Slowest relaxation of a stirred mixture of 3 species

N particles react by
A + B ⇌ A + C, k = 1 forward, 1 back
A + C ⇌ B + C, k = 1 forward, 3 back
B + C ⇌ 2C, k = 1 forward, 1 back
at rates k·nn′/N, or k·n(n − 1)/N for like reactants. Bound the master equation's least nonzero decay rate Δ, over all compositions, as N → ∞.

All bounds are rounded outwards (lower ones down, upper ones up). The percentage width comes from the printed bounds.

Write dp/dt = −Hp/N. Detailed balance holds at A:B:C = 3:1:1, so H is similar to a sum of positive terms hᵢⱼ, one for each pair of particles. Two particles: H = [[1,−1,0,0], [−1,2,−3,0], [0,−1,4,−2], [0,0,−1,2]] on AB,AC,BC,CC; and H = 0 on any other pair. So a pair term has norm at most 5.491.

Upper bounds. The fractions obey a′ = −ac + 3bc, b′ = −ab + 2ac − 4bc + c², c′ = ab − ac + bc − c². Near an equilibrium, linear observables are eigenfunctions up to an error of order 1/√N, so each nonzero eigenvalue x of the linearized dynamics is at least Δ. Among the species present, its matrix is minus the Jacobian. For absent species it is instead minus the rate matrix of one such particle in that background, which counts as lost when a reaction leaves two of them. For example, by composition A:B:C,
1:0:0 has [[0,0,0], [0,1,−1], [0,−1,2]], x(x² − 3x + 1) = 0, so Δ ≤ (3 − √5)/2 ≤ 0.3820.
0:1:0 has [[1,0,0], [0,0,0], [0,0,4]], x(x − 1)(x − 4) = 0, so Δ ≤ 1.
3:1:1 has [[1,−3,0], [−1,7,−4], [0,−4,4]]/5, x(5x − 2)(x − 2) = 0, so Δ ≤ 2/5.

Lower bounds. H² sums products of pair terms that coincide (≥ 0), share one particle (T) or are disjoint (R ≥ 0). If T + tR ≥ κH for n particles and some fixed t, averaging over the n-subsets of N particles gives T + tR(n − 3)/(N − 3) ≥ κH(N − 2)/(n − 2). For large N the left side is at most H², so Δ ≥ κ/(n − 2). For n = 3, κ is the least generalized eigenvalue away from the zero mode. On the class of connected states on which H acts:
AAB,AAC,ABB,ABC,ACC,BBC,BCC,CCC: H = [[2,−2,0,0,0,0,0,0], [−2,4,0,−3,0,0,0,0], [0,0,2,−1,0,0,0,0], [0,−2,−2,7,−4,−6,0,0], [0,0,0,−2,6,0,−6,0], [0,0,0,−1,0,8,−2,0], [0,0,0,0,−2,−2,10,−6], [0,0,0,0,0,0,−2,6]], T = [[4,−6,0,3,0,0,0,0], [−6,10,6,−15,6,18,0,0], [0,2,2,−6,4,0,0,0], [2,−10,−12,40,−34,−54,24,0], [0,2,4,−17,34,24,−60,18], [0,2,0,−9,8,32,−24,12], [0,0,0,4,−20,−24,80,−60], [0,0,0,0,2,4,−20,30]], 11κ⁷ − 248κ⁶ + 2025κ⁵ − 7276κ⁴ + 9885κ³ + 3898κ² − 19408κ + 10080 = 0, κ = −1.211
That proves nothing.

Lower bounds on Δ as n grows. Knabe's version uses only the n-particle gap ε and the pair term's norm, and the other columns are κ/(n − 2):
n | largest matrix | gap ε of H ≥ | Knabe (ε − 5.491)/(n − 2) | t = 0 | t = 1 | t = 100 | seconds
3 | 8 | 1.272 | none | fails (≈ −1.2) | fails (≈ −1.2) | fails (≈ −1.2) | 0.01
4 | 13 | 1.478 | none | fails (≈ −0.66) | fails (≈ −0.55) | fails (≈ −0.027) | 0.01
5 | 19 | 1.64 | none | fails (≈ −0.45) | fails (≈ −0.31) | 0.111 | 0.01
7 | 34 | 1.947 | none | fails (≈ −0.27) | fails (≈ −0.12) | 0.211 | 0.02
10 | 64 | 2.496 | none | fails (≈ −0.16) | fails (≈ −0.0077) | 0.295 | 0.03
15 | 134 | 3.75 | none | fails (≈ −0.086) | 0.0912 | 0.358 | 0.1
25 | 349 | 7.39 | 0.0825 | fails (≈ −0.029) | 0.210 | 0.3791 | 0.8

So 0.3791 ≤ Δ ≤ 0.3820, a width of 0.76% of the upper bound. A worst state (uncertified) at n = 25, t = 100 has mean composition 96:3:1%, against 100:0:0% for the best equilibrium above.